Exactly solvable pieces for the SU(3) Heisenberg model on the stacked Cairo pentagonal lattice, J = (1, 1, 1, 1)

SU(3) spins, each with three colours, sit on the infinite stacked Cairo pentagonal lattice (identical layers directly above each other). Its 3D cell has six sites (A1, A2, B1 to B4), and B2(0,−1,0) is B2 shifted by (0,−1,0) cells. Each cell's 16 bonds form four symmetry classes:
class 1, J₁ = 1: A1–B1, A1–B2(0,−1,0), A1–B3, A1–B4, A2–B1(1,0,0), A2–B2, A2–B3, A2–B4(1,1,0) (in a layer, making sheets)
class 2, J₂ = 1: B1–B2, B3–B4(1,0,0) (in a layer, making dimers)
class 3, J₃ = 1: A1–A1(0,0,1), A2–A2(0,0,1) (between layers, making chains)
class 4, J₄ = 1: B1–B1(0,0,1), B2–B2(0,0,1), B3–B3(0,0,1), B4–B4(0,0,1) (between layers, making chains)
H = Σ J Pᵢⱼ counts each bond once, and Pᵢⱼ swaps two sites' colours. Bound the ground-state energy per site, e.

Decimal bounds are rounded outwards (lower ones down, upper ones up). Gaps and percentages come from the printed numbers.

Let pₖ be the mean of ⟨P⟩ over class k. The classes have 4/3, 1/3, 1/3 and 2/3 bonds per site, so e = (4/3)p₁ + (1/3)p₂ + (1/3)p₃ + (2/3)p₄. An operator inequality on a small piece, averaged over its symmetry copies, constrains p₁, p₂, p₃ and p₄ in any state. Minimizing e under such constraints gives a lower bound. A piece's sites are numbered as listed. The sum C of all swaps within a set equals Σ (column − row) over the boxes of its Young diagram, which has at most three rows, and subsets' diagrams combine by the Littlewood–Richardson rule. Diagrams are given by row lengths, in the order of the C terms.

Single bonds allow −1 ≤ p₁, p₂, p₃, p₄ ≤ 1, so e ≥ −8/3, with the optimum p = (−1, −1, −1, −1).

Stars.
(a) On the five-arm star {B1, A1, B2, A2(−1,0,0), B1(0,0,1), B1(0,0,−1)}, P₁₂+P₁₃+P₁₄+P₁₅+P₁₆ = C(1…6) − C(2…6) has minimum −2, at [3,2,1] [3,2] (C = 0, 2) and [4,1,1] [4,1] (C = 3, 5), and next −1, for example at [2³] [2,2,1] (C = −3, −2). Its bonds 1–2, 1–4 (class 1), 1–3 (class 2) and 1–5, 1–6 (class 4) give 2p₁ + p₂ + 2p₄ ≥ −2, which the last optimum's −5 violates.
(b) On the six-arm star {A1, B1, B3, B4, A1(0,0,1), A1(0,0,−1), B2(0,−1,0)}, P₁₂+P₁₃+P₁₄+P₁₅+P₁₆+P₁₇ = C(1…7) − C(2…7) has minimum −2, at [3,3,1] [3,3] (C = 1, 3), [4,2,1] [4,2] (C = 3, 5) and [5,1,1] [5,1] (C = 7, 9), and next −1. Its bonds 1–2, 1–3, 1–4, 1–7 (class 1) and 1–5, 1–6 (class 3) give 4p₁ + 2p₃ ≥ −2, which the last optimum's −6 violates.
By (a) and (b), e = (1/3)(2p₁ + p₂ + 2p₄) + (1/6)(4p₁ + 2p₃) ≥ −2/3 − 1/3 = −1, now at p = (−1/2, −1, 0, 0).

Complete multipartite pieces.
(c) On the square {A1, B1(0,0,1), B1, A1(0,0,1)} (opposite corners first), P₁₃+P₁₄+P₂₃+P₂₄ = C(1…4) − C(3,4) − C(1,2) has minimum −2, at [2,1,1] [2] [1,1] (C = −2, 1, −1) and [2,2] [2] [2] (C = 0, 1, 1), up to swapping like groups of sites, and next 0, for example at [2,1,1] [1,1] [1,1] (C = −2, −1, −1). Its bonds 1–3, 2–4 (class 1), 1–4 (class 3) and 2–3 (class 4) give 2p₁ + p₃ + p₄ ≥ −2, which the last optimum's −1 satisfies.
They gain nothing, as p = (−1/2, −1, 0, 0) still satisfies both inequalities kept for these pieces. The other is 2p₂ + 2p₄ ≥ −2, from equal weights on the square {B1, B2(0,0,1), B2, B1(0,0,1)} (opposite corners first).

Trial states give upper bounds.
A group of n sites, antisymmetrized in n colours, has P = −1 inside. Between groups of n and m sites with s colours in common, ⟨P⟩ = s/(nm).
Colour {A1, B3, B4} with 1,2,3 and {A2, B1(1,0,0), B2(1,0,0)} with 1,2,3, and repeat in every cell. Then p₁ = (3 × (−1) + 5 × 1/3)/8 = −1/6, p₂ = (−1 + 1/3)/2 = −1/3, p₃ = 1/3 and p₄ = 1/3, so e ≤ 0.
Random colours have e = 8/9, and the trial state gains 8/9 on that.

Each row keeps the pieces above it, except in the last column. Gaps run from the exact fractions above to the 0 of the trial state, relative to that gain.
pieces added | inequalities kept for these pieces (the strongest for each left side) | e ≥ | gap | e ≥ from these and single bonds
single bonds | 8 | −2.6667 | 300% | −2.6667
stars | 18 | −1.0000 | 113% | −1.0000
complete multipartite pieces | 2 | −1.0000 | 113% | −1.6667
The last column also rests on:
  for complete multipartite pieces, e = (2/3)p₁ + (1/3)(2p₁ + p₃ + p₄) + (1/6)(2p₂ + 2p₄) ≥ −2/3 − 2/3 − 1/3 = −5/3
Of the inequalities kept in all rows together, 16 aren't printed above, as no bound in the table needs them.

So −1.0000 ≤ e ≤ 0.0000. The trial state leaves slack 2 in (a) and 2 in (b). Multiplied by 1/3 and 1/6, that is 67% and 33% of the gap of 1.

With unweighted pieces alone, the bound depends on the number of colours as follows:
colours | inequalities that decide | e ≥
2 | 2p₁ + p₂ + 2p₄ ≥ −1 (five-arm star); 4p₁ + 2p₃ ≥ −1 (six-arm star) | −1/2
3 | 2p₁ + p₂ + 2p₄ ≥ −2 (five-arm star); 4p₁ + 2p₃ ≥ −2 (six-arm star) | −1
4 | 2p₁ + p₂ + 2p₄ ≥ −3 (five-arm star); 4p₁ + 2p₃ ≥ −3 (six-arm star) | −3/2
5 | 2p₁ + p₂ + 2p₄ ≥ −4 (five-arm star); 4p₁ + 2p₃ ≥ −4 (six-arm star) | −2
6 | p₁ ≥ −1 (bond); p₂ ≥ −1 (bond); p₄ ≥ −1 (bond); 4p₁ + 2p₃ ≥ −5 (six-arm star) | −5/2
8 | p₁ ≥ −1 (bond); p₂ ≥ −1 (bond); p₃ ≥ −1 (bond); p₄ ≥ −1 (bond) | −8/3